A quantum dot of 24 unit cubes in four layers

Layer 1:
· · · · ·
· · A · ·
· · B C D
· · E F ·
· · · · ·

Layer 2:
· · · · ·
· · G · ·
· H I J ·
K L M N ·
· · O · ·

Layer 3:
· P · · ·
· Q R · ·
· S T U ·
· V W · ·
· · · · ·

Layer 4:
· · · · ·
· · · · ·
· · · X ·
· · · · ·
· · · · ·

Layers are stacked along z, with x to the right and y up the page. Bound the lowest eigenvalue λ of the continuum −∇² in the union of A to X, with ψ = 0 on its surface. Is the seven-point finite-difference eigenvalue a bound here?

Bounds are rounded outwards (lower ones down, upper ones up). Gaps come from the printed bounds.

Enlarging the dot lowers λ, so the enclosing 5×5×4 box gives λ ≥ π²(1/25 + 1/25 + 1/16) ≥ 1.406. The ball of the same volume 24, with a radius just under 1.7895, lies lower too (Faber–Krahn), so λ ≥ π²/1.7895² ≥ 3.082. Along a wall-to-wall chord of length ℓ, the kinetic energy is at least π²/ℓ² per unit probability. Summed over the axis-parallel chords through a point, 1/ℓ² is 1/16 + 1/16 + 1/9 = 17/72 in M; 1/16 + 1/9 + 1/9 = 41/144 in I; 1/9 + 1/9 + 1/9 = 1/3 in B and T; 1/16 + 1/9 + 1/4 = 61/144 in C, J and S; 1/9 + 1/9 + 1/4 = 17/36 in E, R and W; 1/16 + 1/4 + 1/4 = 9/16 in L, N and V; and no less in A, D, F, G, H, K, O, P, Q, U and X. So λ ≥ 17π²/72 ≥ 2.330.

A plane section, which costs at least its own lowest level (certified separately), can replace two of the chords. Each cube then pays for its section and for the chord normal to it.

normal | sections and their lower bounds | a cheapest cube | λ ≥
x | ABEGIMORTW 2.10; CFJNUX, HLPQSV 4.69; D, K 19.73 | M: 2.10 + π²/16 | 2.71
y | BCDHIJSTUX 2.64; EFKLMNVW 3.60; AGQR 9.35; O, P 19.73 | I: 2.64 + π²/16 | 3.25
z | GHIJKLMNO 2.97; PQRSTUVW 3.21; ABCDEF 4.47; X 19.73 | J: 2.97 + π²/16 | 3.58

The inscribed 2×2×2 box BCEFIJMN gives λ ≤ 3π²/4 ≤ 7.403. A better trial state mixes the normalized ground states of four boxes, each extended by zero: u₁ on BCEFIJMN (2×2×2, level 7.403), u₂ on HILMSTVW (2×2×2, level 7.403), u₃ on ABEGIMRTW (1×3×3, level 12.07) and u₄ on HIJSTU (3×1×2, level 13.44). Where they overlap, (∫uᵢuⱼ, ∫∇uᵢ·∇uⱼ) is (0.101, −0.250) for u₁u₂; (0.394, 1.84) for u₁u₃ and u₂u₃; (0.154, 0.170) for u₁u₄; (0.486, 2.94) for u₂u₄; (0.415, 1.37) for u₃u₄. These are rounded to the safe side, and ψ = 10u₁ + 9u₂ + 2u₃ + 2u₄ has ∫ψ² ≥ 264.1 and ∫|∇ψ|² ≤ 1660.423, so λ ≤ 6.288.

Hersch's method gives each shared face its own number p, and adds p∫ψ² over that face to the energy on one side and −p∫ψ² on the other, which changes nothing in total. Each cube then separates into intervals with these Robin coefficients at their ends (∞ at walls), and λ is at least the lowest cube's level. The table gives each interval's two coefficients and its ground state, with rounded constants and coordinates measured within the cube, and adds up the exact levels, each rounded down.

cube | x ends: ground state | y | z | level ≥
A | (∞, ∞): sin(πx) | (−2.3, ∞): sinh(2.25(1−y)) | (∞, −0.9): sin(0.542z) | 9.86 − 5.06 + 0.29 = 5.09
B | (∞, 0.7): sin(1.92x) | (0, 2.3): cos(1.12y) | (∞, −1): z | 3.68 + 1.25 = 4.93
C | (−0.7, 3.8): sin(0.463(1−x) + 0.12) | (0.2, ∞): sin(1.69(1−y)) | (∞, −0.3): sin(1.35z) | 0.21 + 2.85 + 1.82 = 4.88
D | (−3.8, ∞): sinh(3.80(1−x)) | (∞, ∞): sin(πy) | (∞, ∞): sin(πz) | −14.42 + 9.86 + 9.86 = 5.30
E | (∞, 0.3): sin(1.74x) | (∞, 0): sin(πy/2) | (∞, −1.2): sinh(0.790z) | 3.03 + 2.46 − 0.63 = 4.86
F | (−0.3, ∞): sin(1.35(1−x)) | (∞, −0.2): sin(1.43y) | (∞, −0.7): sin(0.921z) | 1.82 + 2.05 + 0.84 = 4.71
G | (∞, ∞): sin(πx) | (−2.4, ∞): sinh(2.36(1−y)) | (0.9, −0.2): cos(0.648z − 0.95) | 9.86 − 5.56 + 0.41 = 4.71
H | (∞, −1.2): sinh(0.790x) | (0.2, ∞): sin(1.69(1−y)) | (∞, 0.1): sin(1.63z) | −0.63 + 2.85 + 2.66 = 4.88
I | (1.2, 0.9): cos(1.33x − 0.73) | (0.3, 2.4): sin(1.30(1−y) + 0.50) | (1, 0.5): cos(1.14z − 0.72) | 1.76 + 1.69 + 1.29 = 4.74
J | (−0.9, ∞): sin(0.542(1−x)) | (0.5, ∞): sin(1.84(1−y)) | (0.3, 1.4): cos(1.14z − 0.26) | 0.29 + 3.37 + 1.30 = 4.96
K | (∞, −3.8): sinh(3.80x) | (∞, ∞): sin(πy) | (∞, ∞): sin(πz) | −14.42 + 9.86 + 9.86 = 5.30
L | (3.8, −1.1): sinh(0.893x + 0.24) | (∞, −0.2): sin(1.43y) | (∞, 0.6): sin(1.88z) | −0.80 + 2.05 + 3.53 = 4.78
M | (1.1, 1.1): cos(1.36x − 0.68) | (3.8, −0.3): sin(1.02y + 0.26) | (1.2, 1): cos(1.36z − 0.72) | 1.84 + 1.04 + 1.84 = 4.72
N | (−1.1, ∞): sinh(0.553(1−x)) | (∞, −0.5): sin(1.17y) | (0.7, ∞): sin(1.92(1−z)) | −0.31 + 1.35 + 3.68 = 4.72
O | (∞, ∞): sin(πx) | (∞, −3.8): sinh(3.80y) | (∞, ∞): sin(πz) | 9.86 − 14.42 + 9.86 = 5.30
P | (∞, ∞): sin(πx) | (−3.8, ∞): sinh(3.80(1−y)) | (∞, ∞): sin(πz) | 9.86 − 14.42 + 9.86 = 5.30
Q | (∞, −1.4): sinh(1.14x) | (−1.9, 3.8): sinh(1.87(1−y) + 0.54) | (∞, ∞): sin(πz) | −1.31 − 3.50 + 9.86 = 5.05
R | (1.4, ∞): sin(2.15(1−x)) | (−1.7, ∞): sinh(1.55(1−y)) | (0.2, ∞): sin(1.69(1−z)) | 4.61 − 2.42 + 2.85 = 5.04
S | (∞, −0.5): sin(1.17x) | (0.1, 1.9): sin(1.12(1−y) + 0.53) | (−0.1, ∞): sin(1.50(1−z)) | 1.35 + 1.26 + 2.26 = 4.87
T | (0.5, 1.9): cos(1.32x − 0.36) | (0.5, 1.7): cos(1.29y − 0.37) | (−0.5, ∞): sin(1.17(1−z)) | 1.75 + 1.66 + 1.35 = 4.76
U | (−1.9, ∞): sinh(1.80(1−x)) | (∞, ∞): sin(πy) | (−1.4, 3.8): sinh(1.30(1−z) + 0.36) | −3.24 + 9.86 − 1.70 = 4.92
V | (∞, −0.5): sin(1.17x) | (∞, −0.1): sin(1.50y) | (−0.6, ∞): sin(1.05(1−z)) | 1.35 + 2.26 + 1.10 = 4.71
W | (0.5, ∞): sin(1.84(1−x)) | (∞, −0.5): sin(1.17y) | (−1, ∞): (1−z) | 3.37 + 1.35 = 4.72
X | (∞, ∞): sin(πx) | (∞, ∞): sin(πy) | (−3.8, ∞): sinh(3.80(1−z)) | 9.86 + 9.86 − 14.42 = 5.30

Hence λ ≥ 4.71, set by F, G and V, which beats the planes' 3.58. Subdividing tightens this. Each row below uses the optimal p on its grid for the lower bound, and Rayleigh–Ritz with piecewise triquadratic functions for the upper one. Graded parts grow as 1:3:5 from both ends.

parts per side | numbers p | functions | lower | upper | gap/upper | time
1 | 37 | 79 | 4.80 | 5.54 | 13% | 9 ms
2 equal | 436 | 1031 | 5.01 | 5.45 | 8.1% | 50 ms
4 equal | 4048 | 10159 | 5.19 | 5.41 | 4.1% | 0.8 s
4 graded | 4048 | 10159 | 5.24 | 5.39 | 2.8% | 1.2 s
6 graded | 14292 | 36599 | 5.303 | 5.380 | 1.4% | 14 s

On a box, the seven-point Laplacian always underestimates λ. On this region it gives, in floating point:

spacing | inner points | eigenvalue | verdict
1/2 | 79 | 5.806 | too high
1/3 | 374 | 5.676 | too high
1/4 | 1031 | 5.597 | too high
1/6 | 4007 | 5.515 | too high
1/8 | 10159 | 5.474 | too high

So it is not a lower bound here.